A parabolic quantum dot with Rashba coupling in a magnetic field

An electron in the continuum plane has H = ½π² + 1.125r² + ½(σ_xπ_y − σ_yπ_x), with π = p + 2(−y, x) for a field B = 4, Pauli matrices σ and ħ = m = e = 1. Enclose E, the lowest level with J = L_z + σ_z/2 = 3/2.

Bounds, including intermediate ones, are rounded outwards (lower ones down, upper ones up). Relative gaps and percentages come from the printed numbers.

The Fock–Darwin frequencies are Ω = √(2.25 + 4) = 2.5 and Ω ± B/2 = 4.5 and 0.5. With n₊ and n₋ circular quanta, L_z = n₊ − n₋ and the energy is 2.5 + 4.5n₊ + ½n₋. The coupling raises n₊ while turning ↑ to ↓, with the squared element (0.5·4.5)²(n₊ + 1)/2.5 = 2.025(n₊ + 1), and raises n₋ while turning ↓ to ↑, with 0.025(n₋ + 1). The sector is a chain with energies aᵢ and bonds bᵢ from i to i + 1:
i | n₊, n₋, spin | aᵢ | bᵢ²
0 | 1, 0, ↑ | 7 | 4.05
1 | 2, 0, ↓ | 11.5 | 0.025
2 | 2, 1, ↑ | 12 | 6.075
3 | 3, 1, ↓ | 16.5 | 0.05
4 | 3, 2, ↑ | 17 | 8.1
5 | 4, 2, ↓ | 21.5 | 0.075

Read as a gauge field, the coupling costs 0.25, and the diamagnetic inequality gives H ≥ 1.5 − 0.25 = 1.25. Completing a square on each mode instead leaves 2.5 − 0.45 for ↑ and 2.5 − 0.05 for ↓, so H ≥ 2.05.

Cutting the chain gives upper bounds. For lower bounds, Cauchy–Schwarz trades each bond b of the tail for shifts −w and −b²/w of its two sites. If the tail then stays above ε, there are at most as many levels below ε as negative pivots dᵢ = aᵢ − ε − bᵢ²/dᵢ₊₁.

Keep 3 sites, with w alternating between 0.6 and 0.005 from b₂ on. Site 3 becomes 16.5 − 0.005 − 6.075/0.6 ≥ 6.370000, and site 4 becomes 17 − 0.6 − 0.05/0.005 ≥ 6.400000. Every two sites these rise by 1.6 and 0. At ε = 6.230692:
  d₂ = 5.769308 − 0.6 ≈ 5.169308
  d₁ = 5.269308 − 0.025/5.169308 ≈ 5.264471763
  d₀ = 0.769308 − 4.05/5.264471763 ≈ 0.000000046
With no negative pivots, E ≥ 6.230692. The plain cut at ε = 6.230757 has
  d₂ = 5.769243
  d₁ = 5.269243 − 0.025/5.769243 ≈ 5.26490968
  d₀ = 0.769243 − 4.05/5.26490968 ≈ −0.00000097
With one negative pivot, E ≤ 6.230757.

Keep 4 sites, with w alternating between 0.005 and 0.54 from b₃ on. Site 4 becomes 17 − 0.54 − 0.05/0.005 ≥ 6.460000000, and site 5 becomes 21.5 − 0.005 − 8.1/0.54 ≥ 6.495000000. Every two sites these rise by 0 and 1.3. At ε = 6.230693009:
  d₃ = 10.269306991 − 0.005 ≈ 10.264307
  d₂ = 5.769306991 − 6.075/10.264307 ≈ 5.1774502
  d₁ = 5.269306991 − 0.025/5.1774502 ≈ 5.2644783593
  d₀ = 0.769306991 − 4.05/5.2644783593 ≈ 0.0000000011
With no negative pivots, E ≥ 6.230693009. The plain cut at ε = 6.230693045 has
  d₃ = 10.269306955
  d₂ = 5.769306955 − 6.075/10.26931 ≈ 5.177738
  d₁ = 5.269306955 − 0.025/5.177738 ≈ 5.264478592
  d₀ = 0.769306955 − 4.05/5.264478592 ≈ −0.00000000090
With one negative pivot, E ≤ 6.230693045.

In exact arithmetic, with gaps relative to the oscillator energy 2.5:
sites | first w | lower | upper | relative gap | seconds
1 | 0.77 | 6.22 | 7.01 | 0.32 | 0.04
2 | 0.005 | 6.23067 | 6.23131 | 2.6e-4 | 0.04
3 | 0.6 | 6.230692 | 6.230757 | 2.6e-5 | 0.04
4 | 0.005 | 6.230693009 | 6.230693045 | 1.4e-8 | 0.05

The eigenstate's weights on sites 0 to 3 are about 0.87239, 0.12748, 1.2e-4 and 6.9e-6 (uncertified). They give ⟨σ_z⟩ ≈ 0.745. Second-order perturbation theory from site 0 gives 7 − 4.05/4.5 ≈ 6.100, which is below the best lower bound by 5.2% of 2.5.

The lowest level at six values of J:
J | without the coupling | lower | upper
3/2 | 7 | 6.23069 | 6.23070
1/2 | 2.5 | 2.08737 | 2.08738
−1/2 | 2.5 | 2.38532 | 2.38533
−3/2 | 3 | 2.82385 | 2.82386
−5/2 | 3.5 | 3.27605 | 3.27606
−7/2 | 4 | 3.73552 | 3.73553
Of these, J = 1/2 is the lowest. Any other J has n₊ ≥ 2 or n₋ ≥ 4, so its quanta carry at least 2. Completing squares with a share 0.45 of that energy absorbs the coupling, and leaves at least 2.5 + 0.55·2 + min(−0.45/0.45, −0.05/0.45) ≥ 2.600, so J = 1/2 is the ground state.